Completing the square for a Coulomb-plus-quartic potential in three dimensions

(a) A particle in three dimensions has H = −∇² + V with V = r⁴/4 − 4/r (ħ²/2m = 1). E₀ is its lowest energy with angular momentum ℓ = 1. Bound E₀ from below by factorizing H, and from above by a trial state.
(b) As in (a), with V = 4r⁴ − 4/r.
(c) As in (a), with V = 9r⁴ − 4/r.

Bounds are rounded outwards (lower ones down, upper ones up). Gaps, and the percentages by which bounds miss, come from the rounded numbers as printed.

(a) Writing ψ = rYf(r), with Y a spherical harmonic, makes f a radial function in 5 dimensions, with ∇²f = f″ + 4f′/r and weight r⁴.

For real W(r), integrating ‖f′ + Wf‖² by parts gives H = A†A + U, with A = d/dr + W and U = V + div W − W², where div W = W′ + 4W/r (it is enough to treat f that vanish near r = 0). As A†A ≥ 0, E₀ ≥ inf U, and a number lies under U if the difference can be written with no negative term.

With W = a, U = r⁴/4 − a² + (4a − 4)/r, and inf U is largest near a = 1.65. For W = 3/2,
  div W = 6/r and W² = 9/4
  U = r⁴/4 − 9/4 + 2/r
  r(U + 1/5) = r⁵/4 − 41r/20 + 2 = r(r − 1)²(r²/4 + r/2 + 3/4) + (r − 7/5)² + 1/25 ≥ 0
so E₀ ≥ −1/5 = −0.2.

Upper bound. The mean energy of any trial state is at least E₀. The state f = e^(−a²r²/2) has ⟨rⁿ⁺²⟩/⟨rⁿ⟩ = (n + 5)/(2a²) and ⟨r⟩ = 8/(3√π·a), and kinetic energy 5a²/2. So ⟨H⟩ = 5a²/2 + 35/(16a⁴) − 16a/(3√π), which has a minimum near a = 1.23, and a = 5/4 gives E₀ ≤ 125/32 + 112/125 − 20/(3√π) < 1.041.

So −0.200 ≤ E₀ ≤ 1.041, a gap of 32% of the kinetic energy (3.83). Numerically (uncertified) E₀ ≈ 1.0071. On the same scale the lower bound misses it by 32%, and the upper by 0.89%. In the numerical state, ⟨A†A⟩ makes up 33% of E₀ + 1/5 and ⟨U + 1/5⟩ the other 67%.

(b) With W = a, U = 4r⁴ − a² + (4a − 4)/r, and inf U is largest near a = 2.45. For W = 2,
  div W = 8/r and W² = 4
  U = 4r⁴ − 4 + 4/r
  r(U − 41/16) = 4r⁵ − 105r/16 + 4 = (r − 3/4)²(4r³ + 6r² + 27r/4 + 23/4) + (r − 7/8)² + r/64 ≥ 0
so E₀ ≥ 41/16 > 2.562.

Upper bound. The state f = e^(−a²r²/2) has ⟨rⁿ⁺²⟩/⟨rⁿ⟩ = (n + 5)/(2a²) and ⟨r⟩ = 8/(3√π·a), and kinetic energy 5a²/2. So ⟨H⟩ = 5a²/2 + 35/a⁴ − 16a/(3√π), which has a minimum near a = 1.86, and a = 11/6 gives E₀ ≤ 605/72 + 45360/14641 − 88/(9√π) < 5.985.

So 2.562 ≤ E₀ ≤ 5.985, a gap of 40% of the kinetic energy (8.65). Numerically (uncertified) E₀ ≈ 5.9507. On the same scale the lower bound misses it by 39%, and the upper by 0.40%. In the numerical state, ⟨A†A⟩ makes up 42% of E₀ − 41/16 and ⟨U − 41/16⟩ the other 58%.

(c) With W = a, U = 9r⁴ − a² + (4a − 4)/r, and inf U is largest near a = 2.77. For W = 3,
  div W = 12/r and W² = 9
  U = 9r⁴ − 9 + 8/r
  r(U − 4) = 9r⁵ − 13r + 8 = r(r − 2/3)²(9r² + 12r + 12) + (32/3)(r − 55/64)² + 47/384 ≥ 0
so E₀ ≥ 4.

With W = br² + a, U = (9 − b²)r⁴ − 2abr² + 6br − a² + (4a − 4)/r, and inf U is largest near a = 1.62 and b = 2.84. For W = 141r²/50 + 41/25,
  div W = 423r/25 + 164/(25r) and W² = 19881r⁴/2500 + 5781r²/625 + 1681/625
  U = 2619r⁴/2500 − 5781r²/625 + 423r/25 − 1681/625 + 64/(25r)
  r(U − 383/45) = 2619r⁵/2500 − 5781r³/625 + 423r²/25 − 63004r/5625 + 64/25 = (r − 2/3)²[(r − 4/3)²(2619r/2500 + 5481/2875) + (32832/14375)(r − 73/72)²] + (172/1875)(r − 1/3)² ≥ 0
so E₀ ≥ 383/45 > 8.511.

Upper bound. The state f = e^(−a²r²/2) has ⟨rⁿ⁺²⟩/⟨rⁿ⟩ = (n + 5)/(2a²) and ⟨r⟩ = 8/(3√π·a), and kinetic energy 5a²/2. So ⟨H⟩ = 5a²/2 + 315/(4a⁴) − 16a/(3√π), which has a minimum near a = 2.11, and a = 21/10 gives E₀ ≤ 441/40 + 12500/3087 − 56/(5√π) < 8.756.

So 8.511 ≤ E₀ ≤ 8.756, a gap of 2.2% of the kinetic energy (11.1). Numerically (uncertified) E₀ ≈ 8.7211. On the same scale the lower bounds 4.000 and 8.511 miss it by 43% and 1.9%, and the upper by 0.31%. In the numerical state, and for the last W, ⟨A†A⟩ makes up 4% of E₀ − 383/45 and ⟨U − 383/45⟩ the other 96%.